The vertical singlet–triplet gap of 2-aminopyrrole, by partitioning

2-Aminopyrrole, C₄H₆N₂, is the planar ring NH–C(NH₂)–CH–CH–CH, numbered 1 to 5 in that order, with N6 on C2. The ring atoms lie on a circle in the yz plane, with z pointing from its centre to N1 and numbers increasing from +z towards +y, and outside bonds are radial (120° angles within substituents). It has N1–C2 = 1.36, C2–C3 = 1.39, C3–C4 = 1.43, C4–C5 = 1.38, C5–N1 = 1.39, C2–N6 = 1.38, N–H = 1.01 and C–H = 1.09 Å. Ĥ is the Coulomb Hamiltonian of 8 π electrons (36 more are frozen) in 6 orbitals: π₁² π₂² π₃² π₄² of Hartree–Fock (RHF) in cc-pVDZ, and the 2 virtual π combinations closest to the STO-3G space. Its rounded integrals define a finite-basis problem, not the continuum one. Energies are in mEh, with totals counted from E(RHF) = −263.852 Eh. The Fock levels are π₁ −576 (39% on N1), π₂ −448 (66% on N6), π₃ −336 (36% on C4), π₄ −245 (33% on C5), π₅ 319 (31% on C5) and π₆ 389 (35% on C3). Percentages are uncertified weights of orbitals on atoms and, below, of vectors in excitations i → a of the RHF determinant (only the largest are listed). The active orbitals are then relaxed to minimize the mean energy of the two states below (CASSCF), and keep their names.

Bound G = E(triplet) − E(singlet) between the lowest states of each spin in these orbitals (labels in Cs), from growing sets of perturbatively selected configurations. Bounds are rounded outwards. Widths are taken from the printed bounds; other table entries, intermediate steps and diagnostics use unrounded values.

As an exception, the bounds on G come from the printed bounds on the two energies. The Ritz bound U is rounded up.

Each set starts from the heaviest configuration in its spin's lowest state, as found by an untimed diagonalization. The kept configurations give a Ritz bound U, with residual r. Replacing Ĥ's block among the others by anything smaller gives a lower bound, as a small Schur complement. Two choices are a flat floor q, and a scaled diagonal U + κ(D − U), with D each configuration's mean energy. The best q and κ are found from that whole block, and proved by Cholesky factorizations. For small r, the scaled bound is usually about U − e₂/κ, where e₂ = Σr²/(D − U) is the second-order correction.

The singlet (105 ¹A′ states) starts from RHF's occupations. Its largest second-order terms are 9.31 (π₃ π₄ → π₅ π₆), 8.18 (π₄² → π₅²) and 6.36 (π₄² → π₆²). With a residual norm of 186.98 and q = 211, the flat bound is 106.46 − √(104.54² + 186.98²) ≈ −107.8.
kept | ms | U | ‖r‖ | q | flat bound | e₂ | κ | scaled bound | state that limits κ
1 | 11 | 2.0 | 187 | 211 | −107.8 | 45.4 | 0.41 | −84.2 | 24% π₃ → π₅
4 | 9 | −16.3 | 153 | 247 | −87.3 | 26.0 | 0.54 | −60.9 | 22% π₄ → π₆
7 | 9 | −27.3 | 123 | 251 | −76.1 | 15.2 | 0.58 | −53.1 | 16% π₂ π₄ → π₅²
15 | 9 | −35.5 | 98.1 | 260 | −68.1 | 8.61 | 0.63 | −49.6 | 19% π₃ → π₅
28 | 10 | −42.2 | 55.5 | 312 | −51.7 | 2.35 | 0.66 | −46.0 | 35% π₃ → π₅
47 | 12 | −44.40 | 22.6 | 451 | −45.53 | 0.343 | 0.71 | −44.92 | 20% π₂² π₄ → π₅ π₆²
With 28 kept, the scaled bound is 1.2 under the uncertified −44.779, and the flat one 6.9. Plain U − e₂ is no bound: with 1 kept it gives −43.4, above that −44.779.

The triplet (105 ³A′ states) starts from π₄ → π₅. Left outside is a state that is 47% π₄ → π₆, too low for a useful κ. With a residual norm of 159.45 and q = 170, the flat bound is 171.20 − √(1.20² + 159.45²) ≈ 11.7.
kept | ms | U | ‖r‖ | q | flat bound | e₂ | κ | scaled bound | state that limits κ
1 | 5 | 172.4 | 159 | 170 | 11.7 | – | – | – | 47% π₄ → π₆
3 | 9 | 160.1 | 160 | 206 | 20.3 | 45.7 | 0.28 | 63.1 | 74% π₄ → π₆
7 | 9 | 142.3 | 135 | 396 | 83.1 | 24.3 | 0.53 | 100.4 | 23% π₃ π₄ → π₅²
15 | 9 | 125.3 | 95.7 | 443 | 97.1 | 10.2 | 0.63 | 108.5 | 31% π₂ π₄ → π₅ π₆
28 | 9 | 118.6 | 64.9 | 446 | 105.1 | 3.94 | 0.66 | 112.4 | 34% π₂² → π₅ π₆
47 | 12 | 116.1 | 44.7 | 468 | 109.4 | 1.72 | 0.71 | 113.4 | 21% π₂² → π₅ π₆
With 28 kept, the scaled bound is 1.8 under the uncertified 114.191, and the flat one 9.1. Plain U − e₂ is no bound: with 3 kept it gives 114.4, above that 114.191. Ignoring the signs outside the kept 28, as Gershgorin's discs do, would cut κ from 0.66 to −0.07.

Row by row, with the better lower bound, G lies in [9.7, 256.6], [79.4, 221.0], [127.7, 195.4], [144.0, 174.9], [154.6, 164.6] and [157.80, 161.02]. The last is [4.293, 4.382] eV, with a width of 2.0% of the uncertified |G| = 159.0 mEh. In this space the singlet is lower, as row 1 is the first to show.